A two-dimensional donor in a disc with a magnetic field and a Neumann wall: Temple and Lehmann bounds

In effective atomic units, H = ½(−i∇ + A)² − 1/r acts in the 2D continuum region r < 2, with ∂ψ/∂r = 0 at r = 2. The vector potential A_φ = ½r describes a uniform field B = 1. States go as e^(imφ). Enclose E, the lowest level with m = −3. Levels are counted within that sector.

Bounds, including intermediate ones, are rounded outwards (lower ones down, upper ones up). Gaps and percentages come from the printed numbers.

If E < ρ ≤ E₂, the second level, then (H − E)(H − ρ) ≥ 0. That gives Temple's E ≥ ⟨H⟩ − variance/(ρ − ⟨H⟩) whenever ⟨H⟩ < ρ. Here ½(m/r + A_φ)² = 4.5/r² − 1.5 + 0.125r². A polynomial with one node whose local energy Hψ/ψ is proved to exceed 5.85 shows that E₂ does too. Rounding down, take ρ = 5.8.

Put r = 2x and write the radial function as r³ f(x). On 0 < x < 1,
  Hf = [−x f″ − 7f′ − (4 + 12x − 4x³)f]/(8x).
The measure is x⁷ dx, and f needs f′(1) = −3f(1). The first three basis functions are
  f₁ = 4 − 3x,  Hf₁ = (5/8)/x − 9/2 + (9/2)x + 2x² − (3/2)x³
  f₂ = 5x − 4x²,  Hf₂ = −(35/8)/x + 11/2 − (11/2)x + 6x² + (5/2)x³ − 2x⁴
  f₃ = 6x² − 5x³,  Hf₃ = −12 + (111/8)x − (13/2)x² + (15/2)x³ + 3x⁴ − (5/2)x⁵
i, j | ⟨fᵢ, fⱼ⟩ | ⟨fᵢ, Hfⱼ⟩ | ⟨Hfᵢ, Hfⱼ⟩
1, 1 | 7/30 | 2633/24640 | 474701/5765760
1, 2 | 211/990 | 43427/411840 | 1711/12672
2, 2 | 13/66 | 112943/960960 | 24421/88704
1, 3 | 43/220 | 2257/21840 | 120709/658944
2, 3 | 313/1716 | 391/3120 | 2402791/6031872
3, 3 | 31/182 | 2831/20020 | 11783413/19603584

Alone, f₁ has ⟨H⟩ = 7899/17248 ≈ 0.45797 and variance 0.1431. Subtracting 0.1431/5.342 ≈ 0.02679 gives E ≥ 0.4311.
The 2×2 secular equation ε² − 6.59160ε + 2.69405 ≈ 0 has roots 0.43779 and 6.1539 (rounded up), so E ≤ 0.43779. Lehmann's vector, which maximizes the Temple bound, is near
  f = 7f₁ − 3f₂ = 28 − 36x + 12x²,
  Hf = (35/2)/x − 48 + 48x − 4x² − 18x³ + 6x⁴,
with ⟨H⟩ = 112019/255528 ≈ 0.43838 and variance 0.005509. Subtracting 0.005509/5.362 ≈ 0.00103 gives E ≥ 0.43735.
The 3×3 secular equation ε³ − 21.35252ε² + 97.58395ε − 38.69651 ≈ 0 has roots 0.43759, 5.8829 and 15.033 (rounded up), so E ≤ 0.43759. Lehmann's vector is near
  f = 11f₁ + f₂ − 3f₃ = 44 − 28x − 22x² + 15x³,
  Hf = (5/2)/x − 8 + (19/8)x + (95/2)x² − (73/2)x³ − 11x⁴ + (15/2)x⁵,
with ⟨H⟩ ≈ 0.43893 and variance 0.007613. Subtracting 0.007613/5.361 ≈ 0.00142 gives E ≥ 0.43751.

More polynomials close the gap, which is given relative to Δ = E₂ − E ≈ 5.42:
functions | Ritz upper | Temple with Ritz's vector | Lehmann lower | gap/Δ | seconds
1 | 0.458 | 0.431 | 0.431 | 0.0050 | 0.001
2 | 0.43779 | 0.43722 | 0.43735 | 8.1e-5 | 0.002
3 | 0.437586 | 0.437448 | 0.437517 | 1.3e-5 | 0.003
4 | 0.43756116 | 0.43756101 | 0.43756102 | 2.6e-8 | 0.005

At ρ = 5.8, raising the lower bound from 0.437517 to 0.43756102 closes 64% of the 3-function gap.

Local-energy bounds on the same level as the outer wall moves:
outer wall's r | lower | upper
1.4 | 2.2920 | 2.2921
1.8 | 0.8207 | 0.8208
2 | 0.4375 | 0.4376
2.6 | −0.0870 | −0.0869
The level crosses zero between r = 2 and 2.6.